Quantum Max Cut on a triangle-free graph with 9 vertices and 13 edges

On 9 qubits, hᵢⱼ = (1 − SWAPᵢⱼ)/2 projects on a singlet. Bound the top eigenvalue λ of Σ hᵢⱼ over the 13 edges 1–2, 1–7, 2–3, 3–4, 3–8, 3–9, 4–5, 5–6, 5–8, 5–9, 6–7, 7–8, 7–9.

Bounds are rounded outwards (lower ones down, upper ones up). Percentages come from the printed bounds, and the share of λ that the matching achieves is rounded down.

Any state's score bounds λ from below. A maximum cut, {1,2,4,6,8,9} | {3,5,7}, misses 1–2, and scores 12/2 as a product state. Singlets on the matching 1–2, 3–9, 5–6, 7–8 leave 1/4 on the other edges, and score 4 + 9/4 = 6.25.

From above, a star of d edges has Σh ≤ (d+1)/2, so the positive parts of 2⟨h⟩ − 1 form a fractional matching. Its dual, yᵢ + yⱼ ≥ 1 with y = 1 on {2,3,5,7} (0 elsewhere), gives λ ≤ (13 + 4)/2 = 8.5.

Squares of Hermitian operators are nonnegative, and expand by h² = h and {hᵢⱼ, hᵢₖ} = (hᵢⱼ + hᵢₖ − hⱼₖ)/2. Images are under the 4 symmetries generated by (8 9) and (1 2)(3 7)(4 6).
  (5 − 4h₁₂ − 2h₁₇)² = 25 − 20h₁₂ − 12h₁₇ − 4h₂₇, weight 5, 2 images
  (5 − 2(h₄₅ + h₅₆ + h₅₈ + h₅₉))² = 25 − 10(h₄₅ + h₅₆ + h₅₈ + h₅₉) − 2(h₄₆ + h₄₈ + h₄₉ + h₆₈ + h₆₉ + h₈₉), weight 21
  (7 − 2h₁₇ − 3(h₆₇ + h₇₈ + h₇₉))² = 49 − 15h₁₇ − 21(h₆₇ + h₇₈ + h₇₉) − 3(h₁₆ + h₁₈ + h₁₉) − 4.5(h₆₈ + h₆₉ + h₈₉), weight 10, 2 images
The weighted sum is ≥ 0, with constant 2×5×25 + 21×25 + 2×10×49 = 1755. Dropping non-edges, each coefficient of −h should reach 210:
  1–2: 2×5×20 = 200, short by 10
  1–7, 2–3: 5×12 + 10×15 = 210
  3–4, 6–7: 10×21 = 210
  3–8, 3–9, 7–8, 7–9: 10×21 = 210
  4–5, 5–6: 21×10 = 210
  5–8, 5–9: 21×10 = 210
Since h ≤ 1, λ ≤ (1755 + 10)/210 < 8.4048.

Diagonalization certifies 8.00253 ≤ λ ≤ 8.00254. Measured from the lower end, the stars are 6.2% off and these squares 5.0%. At level k of a hierarchy, a semidefinite program finds the best sum of squares of degree-k polynomials in Paulis or swaps:
  Pauli level 1 (17 moments): λ ≤ 12.0721, 51% off
  swap level 1 (152 moments): λ ≤ 8.0550, 0.66% off
  Pauli level 2 (152 moments, 0.1 s): λ ≤ 8.0155, 0.16% off
  swap level 1 plus products of two edges (401 moments, 0.3 s): λ ≤ 8.00254, <0.001% off

Uncertified ⟨h⟩ at swap level 1 (in brackets, the top eigenstate), for one edge of each symmetry class: 0.94 (0.97) on 1–2, 0.39 (0.34) on 1–7, 0.69 (0.70) on 3–4, 0.62 (0.62) on 3–8, 0.62 (0.62) on 4–5, 0.62 (0.61) on 5–8.

Total spin 9/2 scores 0. For each lower total spin S, the top eigenvalue, and its bound from swap level 1 with ⟨hS²⟩ = S(S+1)⟨h⟩ imposed:
  S = 7/2, irrep [8,1], dimension 9 − 1 = 8: x/2 ≈ 3.230, where x³ − 13x² + 52x − 63 = 0; bound 3.231
  S = 5/2, irrep [7,2], dimension 36 − 9 = 27: 5.670; bound 5.753
  S = 3/2, irrep [6,3], dimension 84 − 36 = 48: 7.452; bound 7.515
  S = 1/2, irrep [5,4], dimension 126 − 84 = 42: 8.003; bound 8.043
Only S = 1/2 has a bound reaching λ.

By the printed squares alone, the matching achieves 6.25/8.4048 ≥ 74.3% of λ.